Nine strictly correlated electrons in a super-Gaussian dot with an exponential core

In the continuous plane, nine electrons have a density ρ that is the sum of a part ∝ exp(−2r), holding 1.5, and a part ∝ exp(−r³/125), holding 7.5. Pairs at distance d repel with w = exp(−d/5)/d. V is the least mean repulsion of any plan, a joint distribution of the 9 positions with density ρ.

Bounds on V are rounded outwards (lower ones down, upper ones up), and percentages come from the printed numbers unless stated otherwise.

A first bound uses only ∫r²ρ ≈ 1.5·1.5 + 7.5·16.5 = 126. As Σ_{i<j} d² = 9Σ|r_i|² − |Σr_i|², the mean d² of the 36 pairs is at most (1/4)·126 = 31.5, and since w is falling and convex in d², V is at least 36 times w at that d²: V ≥ 2.08.

Upper bounds. The mean number N(r) within r is 1, 2, … at r = 0.850, 1.54, 2.23, 2.86, 3.47, 4.08, 4.76, 5.65. Cut ρ into 1800 thin annuli of equal weight, deal them into 200 equally likely configurations, optimize each one's angles and rotate it at random. Placing electrons at N(r) = t, 1 + t, 2 + t, … for 0 < t < 1 gives V ≤ 4.0263, the zigzag t, 2 − t, 2 + t, 4 − t, 4 + t, … gives 3.9638, and annealing the deal gives 3.9534 (12 s).

Lower bounds. Suppose w ≥ g = u(r) + u(r′) + Σ_{l≤L} K_l(r, r′) cos lθ at all radii and mutual angles θ, where each kernel K_l is positive semidefinite. Summed over all pairs and self-pairs, its term is a sum of squared multipole moments, which average at least those of ρ (zero for l > 0). So V ≥ 8∫ρu + ½∬ρρK₀ − ½Σ∫ρK_l(r, r). A semidefinite program finds g in 18 radial splines, and interval arithmetic checks it everywhere, lowering it slightly where needed. Gaps to the best plan are relative to its repulsion:
L | unknowns | V ≥ | gap | time | g at r = r′ = 3.2
0 | 171 | 2.5705 | 35% | 5 s | 0.0434
1 | 342 | 3.5666 | 9.8% | 8 s | 0.0870 + 0.0605 cos θ
2 | 513 | 3.8586 | 2.4% | 8 s | 0.1172 + 0.1043 cos θ + 0.0306 cos 2θ
3 | 684 | 3.9394 | 0.35% | 9 s | 0.1354 + 0.1318 cos θ + 0.0498 cos 2θ + 0.0136 cos 3θ
4 | 855 | 3.9475 | 0.15% | 12 s | 0.1425 + 0.1421 cos θ + 0.0582 cos 2θ + 0.0191 cos 3θ + 0.0038 cos 4θ
6 | 1197 | 3.9478 | 0.14% | 18 s | 0.1426 + 0.1423 cos θ + 0.0584 cos 2θ + 0.0192 cos 3θ + 0.0039 cos 4θ
Terms of g under 0.00005 in size are left out.

So 3.9478 ≤ V ≤ 3.9534. What follows is uncertified. In the best plan, multipole fluctuations account for 12% of the unrounded gap (l = 0), 8% (l = 1), 4% (l = 2), 9% (l = 3) and 3% (l = 4). The rest is any other l, w − g on the plan's pairs, and discretization.

The bound's derivative approximates the Kantorovich potential v = δV/δρ; a trap −v would balance the repulsion. The last three columns are averages over the best plan, for an electron at r and for the count within r:
r | N(r) | ρ | v − v(7.1) | outward force | distance to nearest neighbour | count's variance
0.29 | 0.20 | 0.64 | 1.80 | 0.22 | 1.7 | 0.16
0.58 | 0.60 | 0.40 | 1.71 | 0.36 | 1.6 | 0.24
1.2 | 1.51 | 0.19 | 1.45 | 0.46 | 1.7 | 0.29
1.8 | 2.37 | 0.13 | 1.18 | 0.41 | 2.0 | 0.32
2.4 | 3.26 | 0.10 | 0.955 | 0.35 | 2.3 | 0.32
2.9 | 4.06 | 0.090 | 0.787 | 0.31 | 2.7 | 0.66
3.4 | 4.89 | 0.078 | 0.637 | 0.29 | 2.9 | 0.11
4 | 5.88 | 0.064 | 0.480 | 0.24 | 3.2 | 0.71
4.5 | 6.64 | 0.051 | 0.367 | 0.21 | 3.5 | 0.63
5.2 | 7.55 | 0.034 | 0.237 | 0.17 | 3.8 | 0.32
6.2 | 8.41 | 0.016 | 0.0942 | 0.12 | 4.4 | 0.28
7.1 | 8.80 | 0.0060 | 0 | 0.089 | 5.1 | 0.16

How closely the rounded series for g follow w at r = r′ = 3.2 (rounded and not yet lowered, they can slightly exceed it):
θ | w | L = 1 | L = 2 | L = 4 | L = 6
15° | 1.0129 | 0.1454 | 0.2444 | 0.3456 | 0.3462
30° | 0.4335 | 0.1394 | 0.2228 | 0.2928 | 0.2931
45° | 0.2502 | 0.1298 | 0.1910 | 0.2257 | 0.2257
60° | 0.1648 | 0.1173 | 0.1541 | 0.1635 | 0.1634
75° | 0.1178 | 0.1027 | 0.1177 | 0.1173 | 0.1172
90° | 0.0894 | 0.0870 | 0.0866 | 0.0881 | 0.0881
105° | 0.0713 | 0.0713 | 0.0637 | 0.0707 | 0.0707
120° | 0.0595 | 0.0568 | 0.0498 | 0.0596 | 0.0595
150° | 0.0470 | 0.0346 | 0.0422 | 0.0466 | 0.0466
180° | 0.0434 | 0.0265 | 0.0435 | 0.0433 | 0.0434

Each program's dual is a relaxed pair distribution. In any plan 9 + 2⟨Σ_{i<j} cos lθ⟩ is a mean square, but these distributions need to keep it nonnegative only for l ≤ L:
l | L = 1 | L = 2 | L = 4 | L = 6 | plan
1 | 0.4 | 0.2 | 0.4 | 0.4 | 0.5
2 | −55 | 1.6 | 0.5 | 0.5 | 0.7
3 | 28 | −41 | 6 | 6 | 5
4 | 62 | 38 | 3 | 2.9 | 1.8
5 | −20 | 8 | 7 | 7 | 7
6 | −26 | 34 | 32 | 33 | 23

Some of the plan's configurations, as radii and angles from the outermost, with their repulsion before rounding:
5.6 at 0°, 5.6 at 101°, 4.6 at 270°, 4.6 at 190°, 2.6 at 50°, 2.2 at 324°, 2.1 at 136°, 1.6 at 230°, 0.20 at 48°: repulsion 3.88
6.7 at 0°, 5.3 at 106°, 4.4 at 264°, 4.1 at 189°, 2.9 at 47°, 2.6 at 325°, 1.9 at 133°, 1.4 at 234°, 0.37 at 27°: repulsion 3.88
7.6 at 0°, 5.3 at 109°, 4.1 at 263°, 3.9 at 191°, 3.1 at 47°, 2.8 at 327°, 1.8 at 132°, 1.2 at 236°, 0.52 at 26°: repulsion 3.88
5.4 at 0°, 5.4 at 125°, 3.8 at 242°, 3.7 at 63°, 3.2 at 303°, 3.2 at 182°, 1.3 at 8°, 1.3 at 116°, 0.65 at 243°: repulsion 4.11
5.9 at 0°, 4.7 at 125°, 4.3 at 239°, 3.6 at 63°, 3.3 at 300°, 3.0 at 181°, 1.6 at 4°, 0.97 at 112°, 0.79 at 251°: repulsion 4.10